Stretching zero-point energy of protonated oxirane

Consider the 5 bonds to hydrogen of protonated oxirane (SMILES C1C[OH+]1), leaving out all other motion: 1 is O–H (0.983 Å, a = 2.33 Å⁻¹); 2 and 3 are C–H (1.095 Å, a = 1.9 Å⁻¹); 4 and 5 are C–H (1.094 Å, a = 1.9 Å⁻¹). With Δrᵢ a bond's extension and aᵢ its Morse parameter, let xᵢ = aᵢΔrᵢ ∈ ℝ, pᵢ = −i∂/∂xᵢ and yᵢ = 1 − exp(−xᵢ). Wilson's kinetic matrix and B3LYP/def2-SVP force constants, rounded and without couplings under 0.4%, give symmetric matrices g and f. In cm⁻¹, H = p·gp + y·fy, with

p·gp = 96.5p₁² + 65.5(p₂² + p₃² + p₄² + p₅²) − 4.6(p₂p₄ + p₃p₅),
y·fy = 34300y₁² + 39200(y₂² + y₃²) + 39600(y₄² + y₅²).

Bound its lowest eigenvalue E. All claims are about this model, not about experiment.

Bounds, including any figure marked "at least", are rounded outwards (lower ones down, upper ones up); within lower bounds, ε and d·η/2 are rounded up, and the bonds' energies down, while the full N is shrunk slightly. The percentages below come from the printed numbers.

Uncoupled, each bond would be a Morse oscillator with energy √(gᵢᵢfᵢᵢ) − gᵢᵢ/4, in all 1795.2018 + 2·1585.9982 + 2·1594.1529 = 8155.5040. Since |2gᵢⱼpᵢpⱼ| ≤ ε(gᵢᵢpᵢ² + gⱼⱼpⱼ²) for ε = |gᵢⱼ|/√(gᵢᵢgⱼⱼ), and likewise for f, paying for the cross terms leaves the shares (1, 0.964, 0.964, 0.964, 0.964) of the gᵢᵢ and (1, 1, 1, 1, 1) of the fᵢᵢ. So E ≥ 1795.2 + 2·1557.48 + 2·1565.48 = 8041.12, and with one quantum in bond 2 the next level is at least 11061.36.

Completing a square with any vector field F(x) gives p·gp ≥ div F − F·g⁻¹F. Take F = N(y − η) for a matrix N with diagonal d, so that div F = Σdᵢ(1 − yᵢ), and put η = f⁻¹d/2. What remains is a quadratic form, and

E ≥ tr N − d·η/2 whenever f − Nᵀg⁻¹N ⪰ 0.

For N = diag(1819.3, 1573.9, 1573.9, 1582, 1582) that matrix has the pivots 1.01, 1330, 1330, 4.38, 4.38, and E ≥ 8131.1 − 87.33. The choice N = √(gf) makes the matrix vanish. Its trace is half the sum of the harmonic frequencies 3155.4, 3155.4, 3269.4, 3269.4, 3638.7, which before their rounding is at least 8244.1382. It has d = (1819.33, 1602.12, 1602.12, 1610.28, 1610.28) and η = (0.0265, 0.0204, 0.0204, 0.0203, 0.0203), whose unrounded values give d·η/2 ≤ 89.6049. A rounded version that passes the test exactly is N = [1819.32, 0, 0, 0, 0; 0, 1602.12, 0, −28.35, 0; 0, 0, 1602.12, 0, −28.35; 0, −28.07, 0, 1610.28, 0; 0, 0, −28.07, 0, 1610.28], which gives 8154.515.

From above, take the product of exp(−bᵢ(1 − mᵢ)xᵢ + bᵢyᵢ), with b = (18.85, 24.46, 24.46, 24.59, 24.59) and means ⟨y⟩ = m = (0.0265, 0.0204, 0.0204, 0.0203, 0.0203). Its energy is 4032.806 (kinetic) + 4033.347 (variances) + 89.352 (m·fm). Ritz's method multiplies it by polynomials in y. Each distance below is to the best opposite bound, 8154.540190 or 8154.540192, relative to the anharmonic correction 89.6049.

method | bound | distance | time
N diagonal | ≥ 8043.77 | 124% | 30 ms
N on bonds that meet (9 entries) | ≥ 8154.5333 | 0.0077% | 20 ms
N full (25 entries) | ≥ 8154.5333 | 0.0077% | 6 ms
degree 0 (1 function) | ≤ 8155.51 | 1.1% | 30 ms
degree 2 (21 functions) | ≤ 8154.554 | 0.015% | 30 ms
degree 4 (126 functions) | ≤ 8154.540203 | 1.5×10⁻⁵% | 40 ms
degree 6 (462 functions) | ≤ 8154.540192 | 2.2×10⁻⁶% | 40 ms

Temple's inequality, with the variance 0.0007698 at degree 6 and the next level's bound 11061.36, gives E ≥ 8154.540190. That beats the full N. So 8154.540190 ≤ E ≤ 8154.540192 for protonated oxirane, and the uncoupled value is too high by at least 0.96.

Forcing some entries of N to zero, and maximizing its trace again, shows what the 5 kinds of pair with the largest |NᵢⱼNⱼᵢ| are worth; the loss is the fall in the lower bound. Couplings are relative to the geometric mean of the diagonal, and the correlation of the y's is the Ritz state's.

pairs | bonds | in g | in f | correlation | loss
(2,4) (3,5) | C–H, C–H | −0.035 | 0 | −0.017 | 110
(1,2) (1,3) | O–H, C–H | 0 | 0 | 0.000 | <0.3
(1,4) (1,5) | O–H, C–H | 0 | 0 | 0.000 | <0.3
(2,3) | C–H, C–H | 0 | 0 | −1×10⁻¹¹ | <0.3
(2,5) (3,4) | C–H, C–H | 0 | 0 | −1×10⁻¹¹ | <0.3

For other masses, recalculate the full N, and the Ritz value at degree 6 with b and m adapted to the new g. A deuteron on bond 1 makes g₁₁ = 51.13 and 7670.8447 ≤ E ≤ 7670.8516. A deuteron on bond 2 makes g₂₂ = 35.33 and 7736.2566 ≤ E ≤ 7736.2646. A deuteron on bond 4 makes g₄₄ = 35.33 and 7734.0904 ≤ E ≤ 7734.0984. In this model deuterium therefore prefers bond 1 (O–H), by at least 63 cm⁻¹.

Gaps and ratios use the printed bounds unless stated. Intermediate decimals and uncertified values are each rounded from full precision. The final lower bound is from Temple's inequality. The rounded N that is printed proves less.